Jaynes–Cummings–Hubbard model on the Kekulé honeycomb lattice at filling 1/2

Each site of the infinite Kekulé honeycomb lattice (disjoint hexagons, joined by link bonds) holds any number of photons a, and one two-level atom with lowering operator σ, so that n = a†a + σ†σ counts excitations. A site has 2 hexagon bonds and 1 link bond.
H = −Σ_hexagon K_ij − ½ Σ_link K_ij + Σ u_i, with K_ij = a_i†a_j + h.c. and u = −12σ†σ − 12(a†σ + σ†a).
Bound e, the lowest energy per site at mean density ⟨n⟩ = 1/2.

Bounds and percentage ranges are rounded outwards (lower ends down, upper ends up), and the tail's coefficients down. Gaps and other percentages come from the printed numbers.

Anderson's bound writes H as a sum of overlapping cluster Hamiltonians h, each at least its lowest level. A chemical potential handles the density: replacing u by v = u + 19n shifts e by 9.5. Each h conserves N = Σ n, so small N can be diagonalized (levels at or near the minimum are rounded down, to certified floors). For the tail of large N, h is bounded by a sum of one-site floors, since ±K_ij ≤ n_i + n_j, and a tangent to the lower polariton, −6 − √(36 + 144n), gives u ≥ −1681/116 − (144/29)n.
A hexagon bond has h = −K₁₂ + 0.4(v₁ + v₂). On |σ, σ⟩, |a, σ⟩, |a, a⟩, |aσ, 0⟩, |a², 0⟩ (symmetrized) it is [5.6, −4.8√2, 0, 0, 0; −4.8√2, 10.4, −4.8√2, −1, 0; 0, −4.8√2, 15.2, 0, −2; 0, −1, 0, 10.4, −4.8√2; 0, 0, −2, −4.8√2, 15.2]. For N = 0…2 the lowest levels are 0, −0.4624, −0.451. For whole n the floor is (669/145)n − 5.7966 ≥ 4.6n − 5.7966 on each end, so h ≥ 4.6N − 11.5932, which is at least 2.2068 from N = 3 on.
A link bond has 1/2 times the h of a hexagon bond.
So e ≥ −9.5 − 0.4624 + 1/2 × (−0.2312) ≥ −10.078.

For the star of bonds around a site, let h be 0.49u + 9.53n at the centre, plus the mean of 0.41u + 8.03n − K over its 2 hexagon neighbours, plus 0.1u + 1.95n − 0.25K for its link neighbour. For N = 0…5 the lowest levels are 0, −0.2, −0.2256, −0.19, −0.007, 1.457, and none is below 3.016 from there to N = 11. For whole n the floor is 5.8468n − 7.1008 ≥ 1.2n − 7.1008 on the centre, 2.497n − 2.9708 ≥ 1.2n − 2.9708 on each of 2 tips and (349/290)n − 1.4492 ≥ 1.2n − 1.4492 on one tip, so h ≥ 1.2N − 14.4916, which is at least −0.0916 from N = 12 on. The stars add up to H with u replaced by u + 19.51n, so e ≥ −9.755 − 0.2256 ≥ −9.981.

Trial states bound e from above. The best Gutzwiller product of one-site states that was found has probabilities P(0), P(1), … ≈ 0.502, 0.497, 0.001, <0.001, … with |⟨a⟩| = 0.30 and |⟨σ⟩| = 0.43. From its unrounded amplitudes, on-site energy −9.6767 and hopping −0.2319 give e ≤ −9.908. Products of clusters of 2 sites, holding 1/2 of the hexagon bonds, give −9.920. Those of 4 sites, holding 2/3 of the hexagon bonds and 1/6 of the link bonds, give −9.925.

In the table, a cluster's bonds first have equal weights within a class, each with its share of its ends. Then each u, n and bond gets its own weight. The chemical potential is optimized for every entry. Sectors up to the listed N (lower for a row's smaller clusters) are certified one by one, on symmetric states, which hold the lowest level by Perron–Frobenius. A double star is a bond and every bond that touches it. An asterisk means that the tail's floor is reached, so a higher N could do better. Gaps from the reweighted bounds to −9.925 are relative to T = 0.248, the size of the hopping energy in the cluster product.
clusters | sites | N ≤ | states in the largest sector | e ≥ (equal) | e ≥ (reweighted) | gap | seconds
bonds | 2, 2 | 18 | 37 | −10.078 | −10.078 | 62% | 0.2
pairs of adjacent bonds of one class + link bonds | 3, 2 | 5 | 56 | −10.005 | −10.005 | 32% | 0.3
stars | 4 | 12 | 2481 | −9.979 | −9.979 | 22% | 1
double stars | 6, 6 | 13 | 104910 | −11.060* | −9.963* | 15% | 110
hexagons | 6, 6 | 9 | 5910 | −9.971 | −9.970 | 18% | 1

For the double stars, leaving the weights of n, of u or of the bonds unoptimized gives −9.976, −9.977 or −9.967. With all weights free, also making equivalent sites agree on every P(n) up to n = 4 adds nothing visible. Thus −9.963 ≤ e ≤ −9.925, and the Gutzwiller bound is too high by 6.8% to 23% of T.

With the hopping scaled by s, using reweighted hexagons:
s | e ≥ | Gutzwiller e ≤
1/4 | −9.768 | −9.752
1/2 | −9.831 | −9.801
3/4 | −9.899 | −9.852
5/4 | −10.046 | −9.968
3/2 | −10.127 | −10.034
2 | −10.302 | −10.180
As e is concave in s, the true hopping energy at s = 1 is at least (−10.302 + 9.925)/1 = −0.377 and at most (−9.925 + 9.768)/0.75 < −0.209.